Temple and Schur bounds for Ni₃Fe₂ as a 5-site fragment of the triangular lattice

Sites 1, 3, 4 are Ni²⁺ (s = 1); sites 2, 5 are Fe³⁺ (s = 5/2). H = Σ J Sᵢ·Sⱼ over 5 bonds (model values, cm⁻¹):
J = 24 on 4–5
J = 20 on 2–3, 3–4
J = 10 on 1–3
J = 8 on 1–4
Bound E(S), the lowest energy of total spin S, and find the ground state's spin.

Bounds are rounded outwards (lower ones down, upper ones up), and the squared elements w and the terms of Schur's sum are rounded up. Errors and differences come from the printed numbers.

With S(…) summing spins, H is H₀ = 24 S₄·S₅ + 20 S₂·S₃ plus V = 10 S₁·S₃ + 8 S₁·S₄ + 20 S₃·S₄. If S(4,5), S(1,4,5) and S(2,3) have spins a, b and c, H₀ has Kambe's levels ε = 12 a(a+1) + 10 c(c+1) − 236.5. Piece by piece,
  4 S(1,3,4)² ≥ 0
  2 S₃·S(1,4) ≥ −2×1×(2 + 1) = −6
  10 S₃·S₄ ≥ −10×1×(1 + 1) = −20
Pairs in several pieces get their full J: 8 + 2 = 10 on 1–3; 10 + 8 + 2 = 20 on 3–4. Subtract the squares' s(s+1) terms, 12×2 = 24. So V ≥ −6 − 20 − 24 = −50.

By Weyl, a sector's nth level is at least its nth ε − 50; ρ is this bound for n = 2. Its first Kambe state has ⟨H⟩ = η ≥ E, where each bond of V adds J × projection factors × the dot product of the groups it joins. V's squared elements w to other states follow from 6j symbols, and only nonzero ones are listed. Temple gives E ≥ η − Σw/(ρ − η) if η < ρ. The Schur complement gives E ≥ L if L < ρ and Σ w/(ε − 50 − L) ≤ η − L.

S = 4, 23 multiplets: (a, b, c) = (3/2, 5/2, 3/2) at ε = −154, (3/2, 3/2, 5/2) at −104, (3/2, 5/2, 5/2) at −104, (5/2, 5/2, 3/2) at −94, …
  η = −154 + 10×(2/5)×(−2/5)×(15/4) + 8×(−2/5)×(3/2) + 20×(−2/5)×(−6/25)×(15/4) = −157.6, and ρ = −154.
  To (3/2, 3/2, 5/2) at −104: w = (5×10 + 2×20)²×14/625 = 181.44
  To (3/2, 5/2, 5/2) at −104: w = (5×10 − 3×20)²×56/1875 < 2.9867
  To (5/2, 5/2, 3/2) at −94: w = (35×8 − 6×20)²×2/1875 < 27.307
  To (5/2, 7/2, 3/2) at −94: w = 20²×8/25 = 128
  To (5/2, 3/2, 5/2) at −44: w = 20²×98/16875 < 2.323
  To (5/2, 5/2, 5/2) at −44: w = 20²×448/5625 < 31.858
  To (5/2, 7/2, 5/2) at −44: w = 20²×154/675 < 91.26
  Temple: E ≥ −157.6 − 465.1747/3.6 ≥ −286.82, worse than Weyl's −204.
  Schur: L = −173.74 works, as 181.44/19.74 + 2.9867/19.74 + 27.307/29.74 + 128/29.74 + 2.323/79.74 + 31.858/79.74 + 91.26/79.74 ≤ 9.1915 + 0.1514 + 0.9182 + 4.304 + 0.0292 + 0.3996 + 1.1445 = 16.1384 ≤ 16.14.

S = 1, 19 multiplets: (a, b, c) = (3/2, 1/2, 3/2) at ε = −154, (3/2, 3/2, 3/2) at −154, (3/2, 5/2, 3/2) at −154, (3/2, 3/2, 5/2) at −104, …
  η = −154 + 10×(−2/3)×(−2/5)×(−5/4) + 8×(−2/5)×(−5/2) + 20×(−2/5)×(−2/3)×(−5/4) = −156. The lowest ε is degenerate, so Weyl's E ≥ −204 stands.

S = 0, 7 multiplets: (a, b, c) = (3/2, 3/2, 3/2) at ε = −154, (3/2, 5/2, 5/2) at −104, (5/2, 3/2, 3/2) at −94, (5/2, 5/2, 5/2) at −44, …
  η = −154 + 10×(4/15)×(−2/5)×(−15/4) + 8×(−2/5)×(−1) + 20×(−2/5)×(−22/75)×(−15/4) = −155.6, and ρ = −154.
  To (3/2, 5/2, 5/2) at −104: w = (5×10 + 2×20)²×21/625 = 272.16
  To (5/2, 3/2, 3/2) at −94: w = (5×8 + 2×20)²×21/625 = 215.04
  To (5/2, 5/2, 5/2) at −44: w = 20²×686/625 = 439.04
  Temple: E ≥ −155.6 − 926.24/1.6 ≥ −734.50, worse than Weyl's −204.
  Schur: L = −178.29 works, as 272.16/24.29 + 215.04/34.29 + 439.04/84.29 ≤ 11.205 + 6.272 + 5.209 = 22.686 ≤ 22.69.

S = 3, 26 multiplets: (a, b, c) = (3/2, 3/2, 3/2) at ε = −154, (3/2, 5/2, 3/2) at −154, (3/2, 1/2, 5/2) at −104, (3/2, 3/2, 5/2) at −104, …
  η = −154 + 10×(4/15)×(−2/5)×(9/4) + 8×(−2/5)×(−1) + 20×(−2/5)×(−22/75)×(9/4) = −147.92. The lowest ε is degenerate, so Weyl's E ≥ −204 stands.

Diagonalization certifies −164.3273 ≤ E(4) ≤ −164.3272. Errors from that upper end, relative to η − E ≈ −157.6 + 164.3272 = 6.7272, with Schur and Ritz keeping the lowest Kambe states exactly:
  Weyl: ≥ −204 (590%)
  Temple: ≥ −286.82 (1821%)
  1 state: ≥ −173.74 (140%), ≤ −157.6 (100%)
  3 states: ≥ −169.09 (71%), ≤ −160.71 (54%)
  5 states: ≥ −165.60 (19%), ≤ −162.60 (26%)
  11 states: ≥ −164.359 (0.47%), ≤ −164.232 (1.4%)
  17 states: ≥ −164.3344 (0.11%), ≤ −164.298 (0.43%)
Second-order perturbation theory, −157.6 − 181.44/50 − 2.9867/50 − 27.307/60 − 128/60 − 2.323/110 − 31.858/110 − 91.26/110 ≈ −165.02, is too low by 10% of η − E.

For other spins Weyl gives E(2) ≥ −204 from (3/2, 1/2, 3/2), E(5) ≥ −154 from (3/2, 5/2, 5/2), E(6) ≥ −94 from (5/2, 7/2, 5/2), and no less for the rest. That leaves S = 0, 1, 2, 3 and 4 open. With every sector diagonalized, E(1) ≤ −172.467 and any other spin has E ≥ −172.174, so 1 is lowest, by at least 0.293 cm⁻¹.